The saturation field of the extended Hubbard model on the kagome bilayer

Spin-½ electrons move on an infinite two-dimensional lattice with sites A, B, C, D, E and F in each cell. Each cell's bonds, with the far end's cell offset in brackets, are of two types:
  α: A–B, A–C, B–C, D–E, D–F, E–F, B–A(1,0), E–D(1,0), C–A(0,1), F–D(0,1), B–C(1,−1), E–F(1,−1), with t = 1
  β (between the layers): A–D, B–E, C–F, with t = 2
Each site has five bonds.

  H = Σ_bonds [−t T_ij + V n_i n_j] + Σ_sites U d_i,

with T_ij = Σ_σ (c†_iσ c_jσ + h.c.), n_i = n_i↑ + n_i↓ and d_i = n_i↑ n_i↓. Here V = −0.5 and U = 4. There is n = 1 electron per site. A field adds −ω times the total Sᶻ. What is the least ω = ω_c at which the state with all spins up is a ground state?

Bounds are rounded outwards (lower ones down, upper ones up), and Lanczos's values of Δ up. Percentages come from the printed bounds.

A lower bound on ω_c. The polarized state cannot hop, and is an eigenstate of H with energy −1.25 per site. If one flipped spin changes H by Δ, a dilute gas of them wins for ω < −Δ. Apply −S⁻_A + 4 S⁻_B − 3 S⁻_C + S⁻_D − 4 S⁻_E + 3 S⁻_F, summed over the cells R with phase exp(ik·R) at k = (0, 0). Lanczos's recursion from this state has the diagonal elements 0, 4.5, 595/148, ≈4.1265, ≈3.9912 and squared couplings 28, 222/7, ≈22.877, ≈22.837. Numbers marked ≈ are rounded from exact fractions, which the later steps use. Two vectors give Δ = 2.25 − √(5.0625 + 28) ≤ −3.5000, and further ones −4.8494, −5.3296 and −5.5267.
A larger basis has every configuration, up to translation, that H reaches in a few steps from a flip within one site. At k = (0, 0) the proved bounds are:
steps | configurations | ω_c is at least
1 | 36 | 3.5504
2 | 108 | 5.0436
3 | 240 | 5.4983
4 | 432 | 5.7236
5 | 672 | 5.8250
The flip can also fall apart. A hole at k = (0, 0) changes H by at most −1.5000, and a distant down electron at k = (0, 0) by at most −4.5000, so ω_c ≥ 6, which is better.

An upper bound. Spread the terms of one cell of H − ωSᶻ − μ Σ n_i over equivalent places in a cluster operator h, or in several (I, II, …). The whole is then a positive sum of symmetric copies of these, so if all spins up is lowest in each, it is an exact ground state. The table has the least ω for which this was proved, with each type of term's total shared equally and with the shares optimized. In equal sharing, each of several clusters counts once for every symmetric copy that it has per cell. All sites are equivalent. Sites are named by position, so B10 is site B of cell (1,0).
row | sites | bonds | equal weights | optimized | excess over 6 | seconds
(a) | A00 D00; A00 B00 | 1β; 1α | 17.013 | 9.183 | 53% | <0.1
(b) | A00 B00 D00 | 1α 1β | 10.371 | 8.869 | 48% | <0.1
(c) | A00 B00 D00 E00 | 2α 2β | 8.699 | 8.699 | 45% | <0.1
(d) | A00 B00 C00 D00 | 3α 1β | 8.662 | 6.932 | 16% | 0.1
(e) | A00 B00 C00 D00 E00 | 4α 2β | 8.068 | 6.798 | 13% | 0.2
(f) | A01 B01 C01 E01 C10 | 4α 1β | 10.764 | 6.919 | 15% | 0.3
(g) | A00 B00 C00 D00 E00 F00 | 6α 3β | 6.698 | 6.698 | 12% | 0.4
(h) | A01 B01 C01 E01 C10 A11 | 6α 1β | 11.920 | 6.723 | 12% | 1
(i) | A00 B00 C00 D00 E00 F00 A01 | 7α 3β | 7.638 | 6.684 | 11% | 2
(j) | A01 B01 C01 D01 E01 C10 A11 | 7α 2β | 9.507 | 6.643 | 11% | 3

Row (a), with sites numbered from 1 as listed, has bonds β 12 in I and α 12 in II. At ω = 9.19 and μ = −0.657, take
  h on I = −6 T_12 + 9.993(d_1 + d_2)/2 − 1.5 n_1 n_2 + 0.143(n_1 + n_2)/2 − 18.376(Sᶻ_1 + Sᶻ_2)/2.
  h on II = −12 T_12 + 14.007(d_1 + d_2)/2 − 6 n_1 n_2 + 3.799(n_1 + n_2)/2 − 36.764(Sᶻ_1 + Sᶻ_2)/2.
All spins up has −10.545 and −20.583. With Sᶻ lower by ½, 1, 3/2, … the lowest levels exceed that by about 0.02, 0.004, 9.21, 18.38 on I; 0.09, 0.02, 18.48, 36.76 on II. So ω_c ≤ 9.19. The table's 9.183 has a separate certificate, not shown, with less rounded coefficients.

Row (b) has bonds α 12, β 13. At ω = 8.87 and μ = −0.752, take
  h = −12 T_12 − 6 T_13 + 14.603 d_1 + 6.01 d_2 + 3.387 d_3 − 6 n_1 n_2 − 1.5 n_1 n_3 + 0.702 n_1 + 3.499 n_2 + 0.311 n_3 − 26.609 Sᶻ_1 − 17.738 Sᶻ_2 − 8.873 Sᶻ_3.
All spins up has −29.598. The levels exceed that by about 0.31, 0.003, 5.83, 10.91, 33.62, 53.22. So ω_c ≤ 8.87. The table's 8.869 has a separate certificate.

Row (e) has bonds α 12 13 23 45, β 14 25. At ω = 6.8 and μ = −1.103, take
  h = −3.967 T_12 − 8.024(T_13 + T_23)/2 − 0.009 T_45 − 6(T_14 + T_25)/2 + 14.284(d_1 + d_2)/2 + 4.925 d_3 + 4.791(d_4 + d_5)/2 − 2.137 n_1 n_2 − 4.283(n_1 n_3 + n_2 n_3)/2 + 0.42 n_4 n_5 − 1.5(n_1 n_4 + n_2 n_5)/2 + 5.532(n_1 + n_2)/2 + 3.121 n_3 − 2.035(n_4 + n_5)/2 − 25.091(Sᶻ_1 + Sᶻ_2)/2 − 8.11 Sᶻ_3 − 7.599(Sᶻ_4 + Sᶻ_5)/2.
All spins up has −21.282. The levels exceed that by about 0.002, 0.003, 0.004, 1.19, 3.51, 5.78, 10.30, 19.90, 31.03, 40.80. So ω_c ≤ 6.8. The table's 6.798 has a separate certificate.

Row (g) has bonds α 12 13 23 45 46 56, β 14 25 36. At ω = 6.7 and μ = −1.151, take
  h = −12(T_12 + T_13 + T_23 + T_45 + T_46 + T_56)/6 − 6(T_14 + T_25 + T_36)/3 + 24(d_1 + d_2 + d_3 + d_4 + d_5 + d_6)/6 − 6(n_1 n_2 + n_1 n_3 + n_2 n_3 + n_4 n_5 + n_4 n_6 + n_5 n_6)/6 − 1.5(n_1 n_4 + n_2 n_5 + n_3 n_6)/3 + 6.906(n_1 + n_2 + n_3 + n_4 + n_5 + n_6)/6 − 40.2(Sᶻ_1 + Sᶻ_2 + Sᶻ_3 + Sᶻ_4 + Sᶻ_5 + Sᶻ_6)/6.
All spins up has −20.694. The levels exceed that by about 0.001, 0.10, 0.004, 2.90, 5.94, 9.04, 12.64, 16.30, 20.10, 26.90, 33.50, 40.20. So ω_c ≤ 6.7. The table's 6.698 has a separate certificate.

Row (j) is best, and equal weights reach only 6.698. Result: 6 ≤ ω_c ≤ 6.643. So no larger complex can lie more than 0.643 per flip below the best of the trial states. The upper bound comes from row (j), by a separate certificate that is not shown.